Stark shift of oxadisulfane at 120 kV/cm

Treat oxadisulfane (SMILES OS), with the dihedral H–O–S–H near 90°, as a rigid rotor with principal axes a, b and c, ignoring nuclear spin and any torsion or inversion (whose tunnelling can average away a component of a real dipole). Its calculated dipole (B3LYP/def2-TZVPPD) is 0.06 D along the a axis, 0.73 D along the b axis and 1.4 D along the c axis. With no angular momentum about the field, a state is a function of the field's direction n = (x, y, z) in the frame (a, b, c). In GHz, with its rounded rotational constants, a coupling of 0.5034 per D·kV/cm and L = −i n×∇ on the unit sphere,

H = 202 L_x² + 15.17 L_y² + 14.75 L_z² − 3.6x − 44.1y − 84.6z.

Bound its lowest eigenvalue E, and how well 120 kV/cm orients the dipole. All claims are about this model, not about experiment.

Bounds, including derived ones and any figure marked "at least", are rounded outwards (lower ones down, upper ones up), and the field term's minimum is rounded down. Gaps and percentages come from the printed bounds.

The field term alone gives E ≥ −95.4722. To use the kinetic energy, take Barta's bound E ≥ min Hψ/ψ with ψ = exp(k·n). The linear part of this local energy is (29.92k_x − 3.6)x + (216.75k_y − 44.1)y + (217.17k_z − 84.6)z, and the rest is −202(n×k)_x² − 15.17(n×k)_y² − 14.75(n×k)_z². Cancelling the linear part, with k ≈ (0.12, 0.203, 0.39), proves E ≥ −39.3. The better choice k = (0, 0.156, 0.3) has

Hψ/ψ ≈ −3.6x − 10.29y − 19.45z − 1.72x² − 18.18y² + 18.91yz − 4.92z².

Add 23.2(x² + y² + z² − 1), which is zero, and complete the squares:

21.48(x − 0.08382)² + 5.02(y + 1.883z − 1.025)² + 0.4812(z − 0.07964)² − 28.62.

Done in exact fractions, this gives E ≥ −28.7.

From above, k = (0.09, 0.2, 0.37) has |⟨n⟩| = coth 2|k| − 1/(2|k|) = 0.273526, with |k| = 0.430116, and energy (0.273526/0.430116)(14.96·0.09² + 108.375·0.2² + 108.585·0.37² − 3.6·0.09 − 44.1·0.2 − 84.6·0.37). Hence E ≤ −13.43.

For a convergent ladder, keep the spherical harmonics up to J, and within the rest replace the field term by its minimum, about −95.4722. That lowers H and leaves only shell J + 1 coupled; higher shells lie above 14.75(J + 2)(J + 3) − 95.4722. At J = 0 the coupled levels solve E = −3.6²/[3(−65.55 − E)] − 44.1²/[3(121.28 − E)] − 84.6²/[3(121.70 − E)], and the bound is the least of all these.

J | lower | Ritz (upper) | gap/|E| | time
0 | −66 | 0 | 480% | 4 ms
1 | −17.1 | −13.2 | 28% | 6 ms
2 | −13.749 | −13.727 | 0.16% | 5 ms
3 | −13.74320 | −13.74296 | 0.0017% | 7 ms
4 | −13.743137 | −13.743135 | 1.5×10⁻⁵% | 7 ms

So the exponentials miss E by 109% from below and 2.3% from above, and the ladder passes them at J = 1 and J = 2. Second-order perturbation theory, −(3.6²/29.92 + 44.1²/216.75 + 84.6²/217.17)/3 = −14.121, is too low by at least 0.37. Harmonic libration about the field, with quanta 53.66 and 196.3, gives half their sum less 95.4722, or 29.51, too high by at least 43. Taken alone, the dipole along a gives [−0.14388, −0.14387], the dipole along b gives [−2.9759, −2.9758] and the dipole along c gives [−10.779, −10.778]; their sum is too low by at least 0.15.

E is concave in the field, and its slope against the relative field is −√(3.6² + 44.1² + 84.6²)⟨cos⟩, for the angle between dipole and field. At 118.8 and 121.2 kV/cm it is at least −13.477 and −14.0118, against at most −13.7431 midway. So (−13.477 + 13.7431)/0.01 ≤ √(3.6² + 44.1² + 84.6²)⟨cos⟩ ≤ (−13.7431 + 14.0118)/0.01, and for oxadisulfane ⟨cos⟩ lies in [0.2787, 0.2815]. The last Ritz state has ⟨n⟩ = (0.058, 0.129, 0.247), uncertified, for a dipole along (0.038, 0.462, 0.886). The next eigenvalue of this H, 29.92 above E without a field, lies in [22.62125, 22.62129] by the last row's matrices, which is 36.3643 to 36.3645 above it.

Gaps and ratios use the printed bounds unless stated. Intermediate decimals and uncertified values are each rounded from full precision, but the libration estimate uses the printed ones. The comparisons with E use the table's best bounds, which are tighter than the worked exponentials'.